Rydberg blockade on a 14-site patch of the honeycomb lattice, at detuning Δ = 2

14 atoms sit on a triangular grid of spacing 1 (dots are empty):
   .   1   .   2   .
 .   .   3   4   .
   5   6   .   7   .
 8   .   9  10   .
  11  12   .  13  14
A radius of 1.3 blockades 15 pairs: 1–3, 2–4, 3–4, 3–6, 4–7, 5–6, 5–8, 6–9, 7–10, 8–11, 9–10, 9–12, 10–13, 11–12, 13–14. No such pair may be doubly excited. In units of half the Rabi frequency, H = −Σ σˣᵢ − Δk on the allowed configurations, where k counts excited atoms and Δ = 2. Bound the lowest energy E₀.

Bounds, including those on Hψ/ψ, ⟨k⟩ and the cliques' levels, are rounded outwards (lower ones down, upper ones up) unless marked ≈. Widths come from the printed bounds.

Keeping the blockade only inside the cliques {1,3}, {2,4}, {5,8}, {6,9}, {7,10}, {11,12}, {13,14} enlarges the space, which can only lower the energy. Each clique is then a superatom whose drive grows as √size, with lowest level −(2 + √(4 + 4×2))/2 > −2.733, so E₀ ≥ −7×2.733 = −19.131.

Off-diagonal elements are ≤ 0, so E₀ ≥ min Hψ/ψ for any ψ > 0 (Barta). The N(k) configurations with k excitations leave at most F(k) atoms free to be excited. Take ψ = 1.36ᵏ. Then Hψ/ψ (last column) is lowest for an excited set that leaves the most free:
k | N | such a set | its free atoms | F | −k/1.36 − 2k − 1.36F ≥
0 | 1 | {} | {1…14} | 14 | −19.04
1 | 14 | {1} | {2,4…14} | 12 | −19.06
2 | 76 | {1,2} | {5…14} | 10 | −19.08
3 | 205 | {1,2,7} | {5,6,8,9,11,12,13,14} | 8 | −19.09
4 | 292 | {1,2,7,13} | {5,6,8,9,11,12} | 6 | −19.11
5 | 215 | {1,2,6,8,12} | {7,10,13,14} | 4 | −19.12
6 | 73 | {1,2,5,7,9,11} | {13,14} | 2 | −19.14
7 | 8 | {1,2,5,7,9,11,13} | {} | 0 | −19.15
So this ψ gives E₀ ≥ −19.15. From above, ψ = 1.9ᵏ weights the rows by N×3.61ᵏ ≈ 1, 50.5, 990, 9644, 49,592, 131,818, 161,572, 63,921. The unrounded weights give ⟨k⟩ ≥ 5.520, so E₀ ≤ −(2 + 2/1.9)⟨k⟩ ≤ −16.85.

Now let ψ be any function of k. Barta gives E₀ ≥ −19.13 if every ratio r(k) = ψ(k+1)/ψ(k) has F(k)r(k) ≤ 19.13 − 2k − k/r(k−1). Rounding each down:
  r(0) = 19.13/14 → 1.366
  r(1) = (19.13 − 2 − 1/1.366)/12 → 1.366
  r(2) = (19.13 − 4 − 2/1.366)/10 → 1.366
  r(3) = (19.13 − 6 − 3/1.366)/8 → 1.366
  r(4) = (19.13 − 8 − 4/1.366)/6 → 1.366
  r(5) = (19.13 − 10 − 5/1.366)/4 → 1.367
  r(6) = (19.13 − 12 − 6/1.367)/2 → 1.37
and finally 19.13 − 14 − 7/1.37 ≈ 0.021 ≥ 0. This is a tridiagonal eigenproblem with squared off-diagonals (k+1)F(k) = 14, 24, 30, 32, 30, 24, 14. Rayleigh's upper bound replaces F(k) by its mean (k+1)N(k+1)/N(k), giving 14, 2²×76/14 ≈ 21.7, 3²×205/76 ≈ 24.3, 4²×292/205 ≈ 22.8, 5²×215/292 ≈ 18.4, 6²×73/215 ≈ 12.2, 7²×8/73 ≈ 5.37.

Barta's and Rayleigh's bounds, each optimized separately, with parameters counted after symmetry and widths relative to the 3.5778 that driving provably gains below −14:
  ψ(k), from the two tridiagonal eigenvalues (7 parameters): [−19.1244, −16.9085], 62%
  a factor per excited atom (14 parameters): [−19.1244, −17.5650], 44%
  × a function of k (20 parameters, 0.1 s): [−18.9554, −17.5653], 39%
  × a factor per free atom (31 parameters, 0.4 s): [−17.8646, −17.5693], 8.3%
  × pair factors at distance 2 in the blockade graph (46 parameters, 0.9 s): [−17.7990, −17.5695], 6.4%
  eigenvector (all 884 configurations): [−17.5779, −17.5778]

With 46 parameters, the ψ found by minimizing ⟨H⟩ has min Hψ/ψ ≈ −22.18, while Barta's best ψ has ⟨H⟩ ≈ −17.36.

Eigenvectors also give E₀ ≥ −16.1649 at Δ = 1.75 and −19.042 at 2.25. By concavity in Δ, the ground state's ⟨k⟩ lies between 4(17.5778 − 16.1649) = 5.6516 and 4(19.042 − 17.5778) = 5.8568.